Handy–Bessis bounds for the potential 5/r³ + 2r² (five dimensions, ℓ = 0)

A particle in five dimensions has H = p² + V(r), with V = 5/r³ + 2r² and ħ = 2m = 1. Its angular momentum is ℓ = 0. Bound the lowest level of this sector, E₀.

Bounds, including derived ones, are rounded outwards (lower ones down, upper ones up). Widths and widening factors come from the printed numbers.

The reduced radial function u obeys −u″ + Uu = Eu, with U = 5r⁻³ + 2r⁻² + 2r², and vanishes at the origin faster than any power. The lowest state has no node, so μₜ = ∫rᵗu dr are the moments of a positive measure. For a test function h, (H − E)h = R with
  R = −h″ + (2r² + 2r⁻² + 5r⁻³ − E)h.
At E = E₀, ∫Ru dr = 0. Taking h = rᵗ for any integer t gives
  2μₜ₊₂ − Eμₜ − (t + 1)(t − 2)μₜ₋₂ + 5μₜ₋₃ = 0
With μ₀ = 1, in terms of E, μ₁, μ₋₁, μ₂ and μ₋₂,
  μ₋₃ = 0.2E − 0.4μ₂ − 0.4μ₋₂
  μ₋₄ = −0.4μ₁ + 0.2Eμ₋₁
  μ₃ = 0.5Eμ₁ − μ₋₁ − 2.5μ₋₂
  μ₋₅ = −0.4 − 0.32μ₁ + 0.16Eμ₋₁ + 0.2Eμ₋₂

Their Hankel matrix must be positive, also when weighted by r. Where that fails, some h has R > 0, which the integral above forbids at E₀. At E = 8.7,
  h = 500r³ − 3500r² + 8500r − 8400 + 4200r⁻¹ − 1000r⁻² + 100r⁻³ + r⁻⁴
  h″ = 3000r − 7000 + 8400r⁻³ − 6000r⁻⁴ + 1200r⁻⁵ + 20r⁻⁶
  R = 1000r⁵ − 7000r⁴ + 12650r³ + 13650r² − 67550r + 73580 − 36840r⁻¹ + 34402r⁻² − 42870r⁻³ + 24991.3r⁻⁴ − 6000r⁻⁵ + 482r⁻⁶ + 5r⁻⁷
R is positive for r > 0, with minimum 26 at r ≈ 1.44. As h > 0 too, the local energy E + R/h exceeds E, and E₀ > 8.7 (Barta).
The table has the best bounds found as more moments are used, each with an exactly checked h. Diagonalization guides the search for E. The interval's width is relative to the first excitation energy in this sector, E₁ − E₀ ≈ 5.99.

moments | matrix size | E₀ | width | seconds
r⁻⁴ to r² | 4 | ≥ 6.7 | — | 0.02
r⁻⁵ to r³ | 5 | ≥ 7.2 | — | 0.02
r⁻⁶ to r⁴ | 6 | ≥ 7.6 | — | 0.03
r⁻⁷ to r⁵ | 7 | [9.0, 73.9] | 11 | 0.08
r⁻⁸ to r⁶ | 8 | [9.1, 11.6] | 0.42 | 0.05
r⁻⁹ to r⁷ | 9 | [9.3, 10.7] | 0.23 | 0.04
r⁻¹¹ to r⁹ | 11 | [9.85, 10.10] | 0.042 | 0.07
r⁻¹³ to r¹¹ | 13 | [9.960, 10.04] | 0.013 | 0.1
r⁻¹⁵ to r¹³ | 15 | [9.963, 9.9789] | 0.0027 | 0.2
r⁻¹⁷ to r¹⁵ | 17 | [9.9728, 9.9749] | 3.5×10⁻⁴ | 0.3
r⁻²¹ to r¹⁹ | 21 | [9.97375, 9.973856] | 1.8×10⁻⁵ | 0.5

With moments from r⁻¹¹ to r⁹: leaving out the matrix weighted by r widens the interval to [8.6, 11.7], by a factor of 12.

E₀ is concave in the coefficient of r⁻³ in V, with slope ⟨r⁻³⟩. The same method gives E₀ ≥ 9.858966 at 4.7 and E₀ ≥ 10.08531 at 5.3. The chords to E₀ ≤ 9.973856 at 5 put ⟨r⁻³⟩ in [0.371, 0.383], and diagonalization gives 0.377.

Let E* be the lowest level for ℓ = 1. With test functions h,
  R = −h″ + (2r² + 6r⁻² + 5r⁻³ − E)h
  2μₜ₊₂ − Eμₜ − (t + 2)(t − 3)μₜ₋₂ + 5μₜ₋₃ = 0
  μ₋₃ = 0.2E − 0.4μ₂ − 1.2μ₋₂
  μ₋₄ = −0.16E − 0.4μ₁ + 0.2Eμ₋₁ + 0.32μ₂ + 0.96μ₋₂
  μ₃ = 0.5Eμ₁ − 3μ₋₁ − 2.5μ₋₂
At E = 10.5,
  h = 300r³ − 2200r² + 5700r − 6240 + 3430r⁻¹ − 900r⁻² + 100r⁻³ + r⁻⁴
  h″ = 1800r − 4400 + 6860r⁻³ − 5400r⁻⁴ + 1200r⁻⁵ + 20r⁻⁶
  R = 600r⁵ − 4400r⁴ + 8250r³ + 10620r² − 52990r + 56420 − 12615r⁻¹ + 512r⁻² − 18530r⁻³ + 17139.5r⁻⁴ − 5100r⁻⁵ + 486r⁻⁶ + 5r⁻⁷
R is positive for r > 0, with minimum 20 at r ≈ 1.62. Also h > 0, so E* > 10.5.
Moments from r⁻²¹ to r¹⁹ put E* in [11.74056, 11.740712], and E* − E₀ in [1.766704, 1.766962].